From density inequalities to an energy bound: As⁶⁺

As⁶⁺ (cobalt-like arsenic) has 27 electrons and a fixed nucleus, with H = Σᵢ(−½∇ᵢ² − 33/rᵢ) + W (continuum, nonrelativistic, atomic units), where W sums 1/rᵢⱼ over 351 pairs. A state with density ρ has kinetic energy T ≥ K∫ρ^(5/3) with K = 2.235 (Lieb–Thirring, with Frank, Hundertmark, Jex and Nam's constant), and ⟨W⟩ ≥ D(ρ) − C∫ρ^(4/3) with C = 1.68 (Lieb–Oxford), where D is the Hartree energy. Use them to bound As⁶⁺'s lowest energy E.

Bounds are rounded outwards (lower ones down, upper ones up). Gaps and percentages come from the printed numbers.

The Hartree–Fock determinant [Ar] 3d⁹ ²D gives E ≤ −2223. It has T = 2224 against K∫ρ^(5/3) = 1624, and a repulsion 79 below its Hartree energy against the allowance C∫ρ^(4/3) = 169 (ρ spherically averaged). So Lieb–Thirring gives away 600, or 27% of T, and Lieb–Oxford 90.

Without W, Lieb–Thirring gives E ≥ −1.471 × 33² × 27^(1/3) ≥ −4806, where the exact shells give −33²(2/2 + 8/8 + 17/18) ≥ −3207. To keep W, use D(ρ) ≥ ∫Vρ − D(σ), which drops D(ρ − σ) ≥ 0. Here σ is a sum of Gaussians of charges q and radii a, with the potential V = Σq erf(r/a)/r. Then E ≥ 27μ − D(σ) + ∫min[Kρ^(5/3) − Cρ^(4/3) − (33/r − V + μ)ρ], minimized over ρ at each point. With (q, a) = (0.48, 0.01), (3, 0.049), (9, 0.16), (14.4, 0.45) and μ = −5.8, E ≥ −3663. That is still 456 below the bare shells.

Instead, apply Lieb–Thirring only to a share ε of T, just to tame the concave term, and keep the rest exact. As f(ρ) = εKρ^(5/3) − Cρ^(4/3) ≥ −C²ρ/(4εK), that costs about εT + 27C²/(4εK) = 2224ε + 8.52/ε, which suggests ε ≈ 0.062. The full bound is best at ε = 0.059, which leaves 27 electrons in h = −0.4705∇² − 33/r + V − C²/(0.236K), a shift of about 5.35. Then (q, a) = (1.3, 0.027), (6.5, 0.12), (10.4, 0.41), (8.7, 0.63) gives D(σ) ≤ 867.37 (the unrounded sum of self-energies near 25.0, 140, 105, 47.9 and cross terms near 77.5, 37.1, 20.2, 179, 99.5, 136) and, per electron, the lower bounds 1s² −449.54, 2s² −62.82, 2p⁶ −56.66, 3s² −14.91, 3p⁶ −12.94, 3d⁹ −9.56, so E ≥ −1558.18 − 867.37 ≥ −2426.

A better line under f is a tangent to its convex envelope g, taken at the local value of σ: f(ρ) ≥ g(σ) + g′(σ)(ρ − σ). For ε = 0.084, g = f above ρ = (C/(2εK))³ = 90, where the determinant has about 7.4 electrons. Now h = −0.458∇² − 33/r + V + g′(σ), with (q, a) = (0.19, 0.014), (1.3, 0.033), (6.9, 0.13), (16.3, 0.47), (2.3, 0.9). The tables give its terms at a few radii (adding V's parts as rounded), and then its filled levels beside the unscreened ones.

r | σ | V | g′(σ)
0.02 | 6690 | 9 + 40 + 59 + 39 + 3 = 150 | 68.9
0.05 | 1170 | 4 + 25 + 57 + 39 + 3 = 128 | 11.1
0.1 | 340 | 2 + 13 + 50 + 39 + 3 = 107 | −0.392
0.2 | 77 | 0.9 + 6.5 + 33.5 + 36.9 + 2.8 = 80.6 | −3.76
0.5 | 9.51 | 0.4 + 2.6 + 13.8 + 28.3 + 2.6 = 47.7 | −3.76
1 | 0.47 | 0.2 + 1.3 + 6.9 + 16.3 + 2.0 = 26.7 | −3.76

subshell | electrons | −33²/(1.832n²) | determinant's orbital energy | level ≥
1s | 2 | −594 | −436 | −424.47
2s | 2 | −149 | −60.0 | −60.18
2p | 6 | −149 | −53.9 | −55.24
3s | 2 | −66.0 | −11.6 | −13.30
3p | 6 | −66.0 | −9.40 | −11.52
3d | 9 | −66.0 | −5.67 | −8.25

With D(σ) ≤ 874.07 (the unrounded sum of self-energies near 1.03, 20.4, 146, 226, 2.34 and cross terms near 7.78, 11.3, 7.43, 0.548, 75.5, 50.7, 3.75, 260, 19.7, 41.7) and ∫[σg′(σ) − g(σ)] ≤ 47.86, E ≥ −1470.71 − 874.07 − 47.86 ≥ −2393. Other shares, with σ refitted, give:

ε | constant shift: E ≥ | tangent: E ≥ | gain
0.02 | −2617 | −2617 | none
0.04 | −2449 | −2441 | 8
0.2 | −2726 | −2452 | 274
0.3 | −3095 | −2525 | 570

Evaluating each step in the determinant splits the gap (uncertified):

step | constant, ε = 0.059 | tangent, ε = 0.084
Lieb–Oxford | 90.0 | 90.0
Lieb–Thirring on εT | 35.4 | 50.4
replacing f by a line | 71.5 | 24.8
D(ρ − σ) | 0.3 | 0.3
the rest (orbital relaxation, mesh and rounding) | 5.8 | 4.5

The pointwise, constant and tangent bounds miss the determinant by 65%, 9.1% and 7.6% of its energy. In the last, Lieb–Oxford causes 53% of the gap. The bound −2393 closes 83% of the bare shells' gap. Onsager's smearing, which needs no share of T, gives the best bound, E ≥ −2297. The pointwise, constant and tangent bounds took 0.6, 0.9 and 7 seconds, but the constant one started from the σ of Onsager's bound, which took 4.